Second-order bounds on the dipole moment μ_z of 1,2,3-triazine

1,2,3-Triazine, C₃H₃N₃, is the planar ring N–N–N–CH–CH–CH, numbered 1 to 6 in that order. The ring atoms lie on a circle in the yz plane, with z pointing from its centre to N2 and numbers increasing from +z towards +y, and outside bonds are radial. Its bonds, and their symmetric copies, are N1–N2 = 1.32, N3–C4 = 1.33, C4–C5 = 1.39 and C–H = 1.09 Å. Ĥ is the Coulomb Hamiltonian of 6 π electrons (36 more are frozen) in 6 orbitals: π₁² π₂² π₃² of Hartree–Fock (RHF) in cc-pVDZ, and the 3 virtual π combinations closest to the STO-3G space. Its rounded integrals define a finite-basis problem, not the continuum one. Energies are in Eh, with totals counted from E(RHF) = −278.631 Eh. The Fock levels are π₁ −0.613 (27% on N2), π₂ −0.435 (30% each on N1 and N3), π₃ −0.414 (41% on C5), π₄ 0.152 (38% on N2), π₅ 0.172 (30% each on C4 and C6) and π₆ 0.396 (22% on C5). Percentages are uncertified weights of orbitals on atoms and, below, of vectors in excitations i → a of the RHF determinant (only the largest are listed).

ψ is the lowest of 95 ¹A₁ states (in C₂v), and A is the dipole moment μ_z, Σqz over all charges q, about the centre of nuclear charge (in D). Operators are projected on these states. Enclose ⟨A⟩ in ψ with a width quadratic in the error of the trial states φ: configuration interaction truncated by excitation rank. A sharp floor under the second level may be used. Bounds are rounded outwards. Widths are taken from the printed bounds; other table entries, intermediate steps and diagnostics use unrounded values.

As exceptions, shares of the width and ratios quoted in the text come from the printed numbers. The bound s on the sine of φ's angle to ψ is rounded up.

The one-electron matrix of A has the rounded eigenvalues −6.54, −3.49, −3.44, 2.87, 2.95, 6.37, and the frozen electrons add −2.23. Filling the unrounded ones from either end with 3 pairs gives A₋ = −29.2 ≤ A ≤ A₊ = 22.2. The second ¹A₁ level (30% π₃ → π₄), rounded down, is β = 0.263. A verified Cholesky factorization of Ĥ − β plus a rank-one term proves that only ψ lies below it (this step needs the whole matrix, and is not timed below). Let E and a be the means in φ, r = (Ĥ − E)φ, σ = ‖r‖ and f = (A − a)φ. By Temple and Eckart, the sine of φ's angle to ψ is at most s = σ/√(σ² + (β − E)²).

For x ⊥ φ, subtracting [Ĥ, |x⟩⟨φ| − |φ⟩⟨x|] from A leaves ⟨A⟩ unchanged since ψ is an eigenstate (the hypervirial theorem). In φ, the mean becomes a′ = a − 2⟨r, x⟩ and the spread ρ = ‖f − Kx‖, where K is Ĥ − E projected off φ. Splitting ψ along and across φ then puts ⟨A⟩ between a′ ∓ 2sρ + s²(A∓ − a′ ∓ 2σ‖x‖), and solving Kx ≈ f removes the term linear in s.

CISDTQ has E = −0.0828 and σ = 0.01160, so s = 0.01160/√(0.01160² + 0.3458²) ≈ 0.0336. It has a = −4.9174, ‖f‖ = 5.068 and ⟨r, f⟩ = −0.000150. On f, K has mean 0.45106 and root mean square 0.45839, so the best multiple is x = (0.45106/0.45839²) f = 2.15 f, with ρ = 5.068×√(1 − (0.45106/0.45839)²) ≈ 0.903. With x minimizing ρ among m vectors f, Kf, …:
m | ms | ρ | ‖x‖ | a′ | 2sρ | lower | upper
0 | – | 5.07 | 0 | −4.9174 | 0.340 | −5.29 | −4.54
1 | 0.3 | 0.903 | 10.9 | −4.9168 | 0.0605 | −5.01 | −4.82
2 | 0.9 | 0.341 | 11.4 | −4.9159 | 0.0228 | −4.97 | −4.86
4 | 1 | 0.101 | 11.5 | −4.9162 | 0.00677 | −4.951 | −4.878
8 | 2 | 0.00707 | 11.5 | −4.9163 | 0.000474 | −4.945 | −4.885
16 | 3 | 9.11×10⁻⁶ | 11.5 | −4.9163 | 6.10×10⁻⁷ | −4.944 | −4.885

At m = 8 the bounds are −4.9163 − 0.000474 − 0.00112×(24.28 + 0.27) and −4.9163 + 0.000474 + 0.00112×(27.12 + 0.27). The two terms in ρ are then 1.6% of the width, against 91% at m = 0. The last x is 48% π₃ → π₄ and 39% π₂ → π₅, and its largest contributions to a′ − a are 0.00064 (π₁² π₂² π₃² → π₄² π₅² π₆²) and 0.00053 (π₁² π₂ π₃² → π₄² π₅ π₆²).

Diagonalization gives −4.916, from which these errors are counted. Each row uses the first m within 15% of its best width, and the last column divides its width by 0.195, the distance from RHF's −5.111 to the uncertified true −4.916 (A₋ or A₊ marks a bound no better than that):
φ | dimension | σ | s | error of a | of the last a′ | width at m = 0 | m used | lower | upper | relative width
RHF | 1 | 0.253 | 0.694 | −0.20 | 0.025 | 43 | 2 | −23 | 14 | 190
CISD | 31 | 0.0883 | 0.252 | −0.073 | −0.0023 | 8.6 | 4 | −6.7 | −2.9 | 19
CISDT | 64 | 0.0811 | 0.232 | −0.036 | −0.0038 | 7.6 | 4 | −6.4 | −3.2 | 16
CISDTQ | 89 | 0.0116 | 0.0336 | −0.0011 | −2.2×10⁻⁵ | 0.75 | 8 | −4.945 | −4.885 | 0.31
CISDTQ5 | 94 | 0.0114 | 0.0330 | −0.00066 | −5.3×10⁻⁵ | 0.73 | 8 | −4.944 | −4.886 | 0.30

From CISD to CISDTQ5, s falls 7.6-fold, the plain width 12-fold and the corrected one 66-fold. The RHF value, −5.1115, is first excluded by CISDTQ, and CISDTQ5 proves that correlation in this space raises ⟨A⟩ by 0.167 to 0.226 D. ⟨A⟩ is negative, as CISD is the first to prove. Of the uncertified shift, 0.195, changes of occupation (chiefly π₁ −0.048, π₂ −0.089, π₃ −0.095, π₄ +0.105 and π₅ +0.089) supply −0.023. The other 0.218 is off-diagonal, A_pq times the density matrix, with its largest terms from π₂–π₅ (2×3.08×0.0267 ≈ 0.16), π₁–π₃ (2×4.11×0.0200 ≈ 0.16) and π₄–π₆ (2×4.42×(−0.00749) ≈ −0.066).